Temple and Schur bounds for Cr₃Ni₂ as a 5-site fragment of the triangular lattice

Sites 1, 2, 5 are Cr³⁺ (s = 3/2); sites 3, 4 are Ni²⁺ (s = 1). H = Σ J Sᵢ·Sⱼ over 6 bonds (model values, cm⁻¹):
J = 20 on 2–3, 2–4, 3–5
J = 16 on 4–5
J = 12 on 3–4
J = 8 on 1–2
Bound E(S), the lowest energy of total spin S, and find the ground state's spin.

Bounds are rounded outwards (lower ones down, upper ones up), and the terms of Schur's sum are rounded up. Errors and differences come from the printed numbers.

With S(…) summing spins, H is H₀ = 12 S₃·S₄ + 20 S(2,5)·S(3,4) plus V = 8 S₁·S₂ − 4 S₄·S₅. If S(2,5), S(3,4) and S(2,3,4,5) have spins a, b and c, H₀ has Kambe's levels ε = −10 a(a+1) − 4 b(b+1) + 10 c(c+1) − 24. Piece by piece,
  8 S₁·S₂ ≥ −8×(3/2)×(3/2 + 1) = −30
  −4 S₄·S₅ ≥ −4×1×(3/2) = −6
So V ≥ −30 − 6 = −36.

By Weyl, a sector's nth level is at least its nth ε − 36; ρ is this bound for n = 2. Its first Kambe state has ⟨H⟩ = η ≥ E, where each bond of V adds J × projection factors × the dot product of the groups it joins. V's squared elements w to other states follow from 6j symbols, and only nonzero ones are listed. Temple gives E ≥ η − Σw/(ρ − η) if η < ρ. The Schur complement gives E ≥ L if L < ρ and Σ w/(ε − 36 − L) ≤ η − L.

S = 1/2, 15 multiplets: (a, b, c) = (3, 2, 1) at ε = −148, (3, 2, 2) at −108, (3, 1, 2) at −92, (2, 2, 1) at −88, …
  η = −148 + 8×(−5/2) − 4×(1/2)×(1/2)×(−8) = −160, and ρ = −144.
  To (3, 2, 2) at −108: w = 8²×3/8 = 24
  To (2, 2, 1) at −88: w = (5×8 − 2×4)²×7/160 = 44.8
  To (2, 1, 1) at −72: w = 4²×21/40 = 8.4
  To (2, 2, 2) at −48: w = 8²×3/160 = 1.2
  Temple: E ≥ −160 − 78.4/16 ≥ −164.90.
  Schur: L = −162.62 works, as 24/18.62 + 44.8/38.62 + 8.4/54.62 + 1.2/78.62 ≤ 1.289 + 1.161 + 0.154 + 0.016 = 2.62 ≤ 2.62.

S = 3/2, 24 multiplets: (a, b, c) = (3, 2, 1) at ε = −148, (2, 2, 0) at −108, (3, 2, 2) at −108, (3, 1, 2) at −92, …
  η = −148 + 8×(−1) − 4×(1/2)×(1/2)×(−8) = −148, and ρ = −144.
  To (2, 2, 0) at −108: w = 8²×21/16 = 84
  To (3, 2, 2) at −108: w = 8²×6/5 = 76.8
  To (2, 2, 1) at −88: w = (8 − 4)²×7/40 = 2.8
  To (2, 1, 1) at −72: w = 4²×21/40 = 8.4
  To (2, 2, 2) at −48: w = 8²×3/50 = 3.84
  Temple: E ≥ −148 − 175.84/4 ≥ −191.96, worse than Weyl's −184.
  Schur: L = −159.01 works, as 84/15.01 + 76.8/15.01 + 2.8/35.01 + 8.4/51.01 + 3.84/75.01 ≤ 5.5963 + 5.1166 + 0.08 + 0.1647 + 0.0512 = 11.0088 ≤ 11.01.

S = 5/2, 24 multiplets: (a, b, c) = (3, 2, 1) at ε = −148, (3, 2, 2) at −108, (3, 1, 2) at −92, (2, 2, 1) at −88, …
  η = −148 + 8×(3/2) − 4×(1/2)×(1/2)×(−8) = −128, and ρ = −144.
  To (3, 2, 2) at −108: w = 8²×63/40 = 100.8
  To (2, 2, 1) at −88: w = (3×8 + 2×4)²×7/160 = 44.8
  To (2, 1, 1) at −72: w = 4²×21/40 = 8.4
  To (2, 2, 2) at −48: w = 8²×63/800 = 5.04
  Temple fails, as η ≥ ρ.
  Schur: L = −149.26 works, as 100.8/5.26 + 44.8/25.26 + 8.4/41.26 + 5.04/65.26 ≤ 19.164 + 1.774 + 0.204 + 0.078 = 21.22 ≤ 21.26.

Diagonalization certifies −161.26449 ≤ E(1/2) ≤ −161.26448. Errors from that upper end, relative to η − E ≈ −160 + 161.26448 = 1.26448, with Schur and Ritz keeping the lowest Kambe states exactly:
  Weyl: ≥ −184 (1798%)
  Temple: ≥ −164.90 (288%)
  1 state: ≥ −162.62 (107%), ≤ −160 (100%)
  2 states: ≥ −161.81 (43%), ≤ −160.59 (53%)
  3 states: ≥ −161.81 (43%), ≤ −160.59 (53%)
  5 states: ≥ −161.287 (1.8%), ≤ −161.214 (4.0%)
  9 states: ≥ −161.26488 (0.032%), ≤ −161.2630 (0.12%)
Second-order perturbation theory, −160 − 24/40 − 44.8/60 − 8.4/76 − 1.2/100 ≈ −161.47, is too low by 16% of η − E.

For other spins Weyl gives E(7/2) ≥ −144 from (3, 2, 2), E(9/2) ≥ −84 from (3, 2, 3), E(11/2) ≥ −4 from (3, 2, 4), and no less for the rest. So S = 1/2 is lowest, by between −159.01 + 161.26448 = 2.25448 and −148 + 161.26449 = 13.26449 cm⁻¹.